Testing second-order perturbation theory for a hindered plane rotor

(a) A plane rotor has H = −d²/dθ² + V with V = 3 cos 2θ, on 2π-periodic functions and in units of its rotational constant. E₀ is its lowest energy. Let C be the energy through second order in P = V. First order is too high and the second-order term is negative, which suggests E₀ ≥ C. Prove or refute this.
(b) As in (a), with V = 6 cos 2θ.

Bounds are rounded outwards (lower ones down, upper ones up). Gaps and percentages come from the rounded numbers as printed.

(a) The ground state has no node, so work among states even in θ. With c = cos θ ∈ [−1, 1], V = 6c² − 3.

Without P = 6c² − 3 the state is φ = 1, at energy 0. Averaging over the normalized measure, ⟨cⁿ⁺²⟩/⟨cⁿ⟩ = (n + 1)/(n + 2) and odd moments vanish, so ⟨c²⟩ = 1/2 and ⟨c⁴⟩ = 3/8. Then the first order is ⟨6c² − 3⟩ = 3 − 3 = 0. The correction gφ solves −g″ = 3 − 6c², and matching powers gives g = −3c²/2. The second order is
  ⟨gP⟩ = ⟨−9c⁴ + 9c²/2⟩ = −27/8 + 9/4 = −9/8
so C = −9/8 = −1.125.

For real W(θ), integrating ‖ψ′ + Wψ‖² by parts gives H = A†A + U, with A = d/dθ + W and U = V + W′ − W². As A†A ≥ 0, E₀ ≥ inf U, and a number lies under U if the difference can be written with no negative term. With W = (bc³ + ac) sin θ, U = b²c⁸ + (2ab − b²)c⁶ + (a² − 2ab + 4b)c⁴ + (−a² + 2a − 3b + 6)c² − a − 3, and inf U is largest near a = −1.98 and b = −0.852. For W = (−2c³/3 − 2c) sin θ,
  W′ = −8c⁴/3 − 2c² + 2 and W² = −4c⁸/9 − 20c⁶/9 − 4c⁴/3 + 4c²
  U = 4c⁸/9 + 20c⁶/9 − 4c⁴/3 − 1
  U + 17/16 = 4c⁸/9 + 20c⁶/9 − 4c⁴/3 + 1/16 = (c² − 3/8)²(4c⁴/9 + 23c²/9 + 13/48) + (1/4)(c² − 5/16)² ≥ 0
so E₀ ≥ −17/16 = −1.0625. That exceeds C, so the claim is true here.

Upper bound. The mean energy of any trial state is at least E₀. Take ψ = 1 − 3c²/4, so that ψ′ = (3c/2) sin θ. Averaging over the normalized measure, ⟨cⁿ⁺²⟩/⟨cⁿ⟩ = (n + 1)/(n + 2) and odd moments vanish, so ⟨c²⟩ = 1/2, ⟨c⁴⟩ = 3/8 and ⟨c⁶⟩ = 5/16. Then
  norm = ⟨9c⁴/16 − 3c²/2 + 1⟩ = 27/128 − 3/4 + 1 = 59/128
  kinetic = ⟨−9c⁴/4 + 9c²/4⟩ = −27/32 + 9/8 = 9/32
  potential = ⟨27c⁶/8 − 171c⁴/16 + 21c²/2 − 3⟩ = 135/128 − 513/128 + 21/4 − 3 = −45/64
and E₀ ≤ (9/32 − 45/64)/(59/128) = −54/59 < −0.91525.

A more flexible state does better. Take ψ = 1 − c² + c⁴/4, so that ψ′ = (2c − c³) sin θ. With ⟨c⁸⟩ = 35/128 and ⟨c¹⁰⟩ = 63/256 as well,
  norm = ⟨c⁸/16 − c⁶/2 + 3c⁴/2 − 2c² + 1⟩ = 35/2048 − 5/32 + 9/16 − 1 + 1 = 867/2048
  kinetic = ⟨−c⁸ + 5c⁶ − 8c⁴ + 4c²⟩ = −35/128 + 25/16 − 3 + 2 = 37/128
  potential = ⟨3c¹⁰/8 − 51c⁸/16 + 21c⁶/2 − 33c⁴/2 + 12c² − 3⟩ = 189/2048 − 1785/2048 + 105/32 − 99/16 + 6 − 3 = −351/512
and E₀ ≤ (37/128 − 351/512)/(867/2048) = −812/867 < −0.93656.

So −1.06250 ≤ E₀ ≤ −0.93656, a gap of 6.1% of the zero-point energy (2.06). Numerically (uncertified) E₀ ≈ −0.936818. On the same scale the lower bound misses it by 6.1%, and the upper bounds −0.91525 and −0.93656 by 1.0% and 0.013%. C = −1.125 lies below the numerical E₀ by 9.1% of that scale.

(b) With c = cos θ ∈ [−1, 1], V = 12c² − 6.

Without P = 12c² − 6 the state is φ = 1, at energy 0. Averaging over the normalized measure, ⟨cⁿ⁺²⟩/⟨cⁿ⟩ = (n + 1)/(n + 2) and odd moments vanish, so ⟨c²⟩ = 1/2 and ⟨c⁴⟩ = 3/8. Then the first order is ⟨12c² − 6⟩ = 6 − 6 = 0. The correction gφ solves −g″ = 6 − 12c², and matching powers gives g = −3c². The second order is
  ⟨gP⟩ = ⟨−36c⁴ + 18c²⟩ = −27/2 + 9 = −9/2
so C = −9/2 = −4.5.

With W = ac sin θ, U = a²c⁴ + (−a² + 2a + 12)c² − a − 6, and inf U is largest near a = −2.93. For W = −3c sin θ,
  W′ = 3 − 6c² and W² = 9c² − 9c⁴
  U = 9c⁴ − 3c² − 3
  U + 13/4 = 9c⁴ − 3c² + 1/4 = 9(c² − 1/6)² ≥ 0
so E₀ ≥ −13/4 = −3.25. That exceeds C, so the claim is true here.

Upper bound. Take ψ = 1 − c², so that ψ′ = 2c sin θ. Averaging over the normalized measure, ⟨cⁿ⁺²⟩/⟨cⁿ⟩ = (n + 1)/(n + 2) and odd moments vanish, so ⟨c²⟩ = 1/2, ⟨c⁴⟩ = 3/8 and ⟨c⁶⟩ = 5/16. Then
  norm = ⟨c⁴ − 2c² + 1⟩ = 3/8 − 1 + 1 = 3/8
  kinetic = ⟨−4c⁴ + 4c²⟩ = −3/2 + 2 = 1/2
  potential = ⟨12c⁶ − 30c⁴ + 24c² − 6⟩ = 15/4 − 45/4 + 12 − 6 = −3/2
and E₀ ≤ (1/2 − 3/2)/(3/8) = −8/3 < −2.6666.

A more flexible state does better. Take ψ = 1 − 3c²/2 + 3c⁴/5, so that ψ′ = (3c − 12c³/5) sin θ. With ⟨c⁸⟩ = 35/128 and ⟨c¹⁰⟩ = 63/256 as well,
  norm = ⟨9c⁸/25 − 9c⁶/5 + 69c⁴/20 − 3c² + 1⟩ = 63/640 − 9/16 + 207/160 − 3/2 + 1 = 211/640
  kinetic = ⟨−144c⁸/25 + 504c⁶/25 − 117c⁴/5 + 9c²⟩ = −63/40 + 63/10 − 351/40 + 9/2 = 9/20
  potential = ⟨108c¹⁰/25 − 594c⁸/25 + 261c⁶/5 − 567c⁴/10 + 30c² − 6⟩ = 1701/1600 − 2079/320 + 261/16 − 1701/80 + 15 − 6 = −1107/800
and E₀ ≤ (9/20 − 1107/800)/(211/640) = −2988/1055 < −2.8322.

So −3.2500 ≤ E₀ ≤ −2.8322, a gap of 13% of the zero-point energy (3.17). Numerically (uncertified) E₀ ≈ −2.83439. On the same scale the lower bound misses it by 13%, and the upper bounds −2.6666 and −2.8322 by 5.3% and 0.069%. C = −4.5 lies below the numerical E₀ by 53% of that scale.